A Jastrow factor for the transverse-field Ising model on a tree of seven sites

Each site has a spin ½ with Pauli matrices X, Y, Z, and a string is a product of these. Enclose the lowest eigenvalue E₀ of
  (a) H = Z₁Z₂ + Z₂Z₃ + 4Z₂Z₄ + Z₄Z₅ + Z₄Z₆ + Z₆Z₇ − 4X₁ − X₂ − 4X₃ − 4X₄ − X₅ − X₆ − X₇
  (b) H = −3Z₁Z₂ − 3Z₂Z₃ − 4Z₂Z₄ − 4Z₄Z₅ − Z₄Z₆ − 4Z₆Z₇ − 4X₁ − X₂ − 4X₃ − X₄ − 4X₅ − 4X₆ − 4X₇

Bounds are rounded outwards (lower ones down, upper ones up). Percentages come from the rounded numbers as printed.

(a) Call a bond broken if its ZZ term is positive, and let ψ be the product of a factor x for each broken bond. No off-diagonal element of H is positive, so the least value of Hψ/ψ is a lower bound (Barta). Flipping a spin multiplies ψ by x for each of its bonds that breaks, and by 1/x for each that heals. Divide the size of each ZZ coupling into shares for its first and second site. Then Hψ/ψ is a sum over sites of a field term, the coefficient of X times those factors, and a bond term, the shares of the broken bonds minus those of the others. Each site can be minimized separately. Take
bond | x | shares of its two sites
1–2 | 4/5 | 1, 0
2–3 | 4/5 | 1/4, 3/4
2–4 | 3/5 | 3/4, 13/4
4–5 | 3/4 | 3/4, 1/4
4–6 | 4/5 | 3/4, 1/4
6–7 | 3/5 | 1/2, 1/2
Each line names a site's bonds, and gives its field term plus its bond term for every pattern, in binary order with 1 for broken (00, 01, 10, 11 for two bonds):
  site 1 (1–2), x = (4/5), shares (1): −16/5 − 1, −5 + 1; least −21/5
  site 2 (1–2, 2–3, 2–4), x = (4/5, 4/5, 3/5), shares (0, 1/4, 3/4): −48/125 − 1, −16/15 + 1/2, −3/5 − 1/2, −5/3 + 1, −3/5 − 1, −5/3 + 1/2, −15/16 − 1/2, −125/48 + 1; least −77/48
  site 3 (2–3), x = (4/5), shares (3/4): −16/5 − 3/4, −5 + 3/4; least −17/4
  site 4 (2–4, 4–5, 4–6), x = (3/5, 3/4, 4/5), shares (13/4, 3/4, 3/4): −36/25 − 19/4, −9/4 − 13/4, −64/25 − 13/4, −4 − 7/4, −4 + 7/4, −25/4 + 13/4, −64/9 + 13/4, −100/9 + 19/4; least −229/36
  site 5 (4–5), x = (3/4), shares (1/4): −3/4 − 1/4, −4/3 + 1/4; least −13/12
  site 6 (4–6, 6–7), x = (4/5, 3/5), shares (1/4, 1/2): −12/25 − 3/4, −4/3 + 1/4, −3/4 − 1/4, −25/12 + 3/4; least −4/3
  site 7 (6–7), x = (3/5), shares (1/2): −3/5 − 1/2, −5/3 + 1/2; least −7/6
So E₀ ≥ −21/5 − 77/48 − 17/4 − 229/36 − 13/12 − 4/3 − 7/6 ≥ −19.9987.

For an upper bound, take these blocks side by side (unnormalized, with Z = 1 on ↑):
  4|↑⟩ + 3|↓⟩ on site 1, with ⟨X₁⟩ = 24/25, ⟨Z₁⟩ = 7/25
  |↑↑⟩ + |↑↓⟩ + 6|↓↑⟩ + 2|↓↓⟩ on sites 2 and 4, with ⟨X₂⟩ = 8/21, ⟨Z₂⟩ = −19/21, ⟨X₄⟩ = 13/21, ⟨Z₄⟩ = 16/21, ⟨Z₂Z₄⟩ = −16/21
  4|↑⟩ + 3|↓⟩ on site 3, with ⟨X₃⟩ = 24/25, ⟨Z₃⟩ = 7/25
  |↑⟩ + 2|↓⟩ on site 5, with ⟨X₅⟩ = 4/5, ⟨Z₅⟩ = −3/5
  |↑↑⟩ + |↑↓⟩ + 4|↓↑⟩ + 2|↓↓⟩ on sites 6 and 7, with ⟨X₆⟩ = 6/11, ⟨Z₆⟩ = −9/11, ⟨X₇⟩ = 9/11, ⟨Z₆Z₇⟩ = −6/11
A term's mean is the product of its parts' means in the blocks. This gives ⟨H⟩ = (7/25)·(−19/21) + (−19/21)·(7/25) + 4·(−16/21) + (16/21)·(−3/5) + (16/21)·(−9/11) − 6/11 − 4·(24/25) − 8/21 − 4·(24/25) − 4·(13/21) − 4/5 − 6/11 − 9/11 ≤ −17.8810.

Hence −19.9987 ≤ E₀ ≤ −17.8810, a gap of 12% of the trial energy's depth below the spectrum's mean (at 0). Numerically (uncertified) E₀ ≈ −18.2566, so the lower bound has 82% of the slack.

(b) Take
bond | x | shares of its two sites
1–2 | 1/2 | 5/2, 1/2
2–3 | 1/2 | 1/2, 5/2
2–4 | 1/2 | 11/4, 5/4
4–5 | 1/2 | 1, 3
4–6 | 6/7 | 0, 1
6–7 | 3/5 | 7/4, 9/4
The site terms are
  sites 1 (1–2) and 3 (2–3), x = (1/2), shares (5/2): −2 − 5/2, −8 + 5/2; least −11/2
  site 2 (1–2, 2–3, 2–4), x = (1/2, 1/2, 1/2), shares (1/2, 1/2, 11/4): −1/8 − 15/4, −1/2 + 7/4, −1/2 − 11/4, −2 + 11/4, −1/2 − 11/4, −2 + 11/4, −2 − 7/4, −8 + 15/4; least −17/4
  site 4 (2–4, 4–5, 4–6), x = (1/2, 1/2, 6/7), shares (5/4, 1, 0): −3/14 − 9/4, −7/24 − 9/4, −6/7 − 1/4, −7/6 − 1/4, −6/7 + 1/4, −7/6 + 1/4, −24/7 + 9/4, −14/3 + 9/4; least −61/24
  site 5 (4–5), x = (1/2), shares (3): −2 − 3, −8 + 3; least −5
  site 6 (4–6, 6–7), x = (6/7, 3/5), shares (1, 7/4): −72/35 − 11/4, −40/7 + 3/4, −14/5 − 3/4, −70/9 + 11/4; least −181/36
  site 7 (6–7), x = (3/5), shares (9/4): −12/5 − 9/4, −20/3 + 9/4; least −93/20
So E₀ ≥ −11/2 − 17/4 − 11/2 − 61/24 − 5 − 181/36 − 93/20 ≥ −32.4695.

For an upper bound, take these blocks side by side:
  |↑⟩ + 2|↓⟩ on site 1, with ⟨X₁⟩ = 4/5, ⟨Z₁⟩ = −3/5
  |↓↑⟩ + 2|↓↓⟩ on sites 2 and 3, with ⟨X₂⟩ = 0, ⟨Z₂⟩ = −1, ⟨X₃⟩ = 4/5, ⟨Z₂Z₃⟩ = 3/5
  2|↓↑⟩ + 5|↓↓⟩ on sites 4 and 5, with ⟨X₄⟩ = 0, ⟨Z₄⟩ = −1, ⟨X₅⟩ = 20/29, ⟨Z₄Z₅⟩ = 21/29
  3|↑↑⟩ + 2|↑↓⟩ + 2|↓↑⟩ + 4|↓↓⟩ on sites 6 and 7, with ⟨X₆⟩ = ⟨X₇⟩ = 28/33, ⟨Z₆⟩ = −7/33, ⟨Z₆Z₇⟩ = 17/33
This gives ⟨H⟩ = −3·(−3/5)·(−1) − 3·(3/5) − 4·(−1)·(−1) − 4·(21/29) − (−1)·(−7/33) − 4·(17/33) − 4·(4/5) − 4·(4/5) − 4·(20/29) − 4·(28/33) − 4·(28/33) ≤ −28.7157.

Hence −32.4695 ≤ E₀ ≤ −28.7157, a gap of 13% of the trial energy's depth below the spectrum's mean (at 0). Numerically E₀ ≈ −29.0321, so the lower bound has 92% of the slack.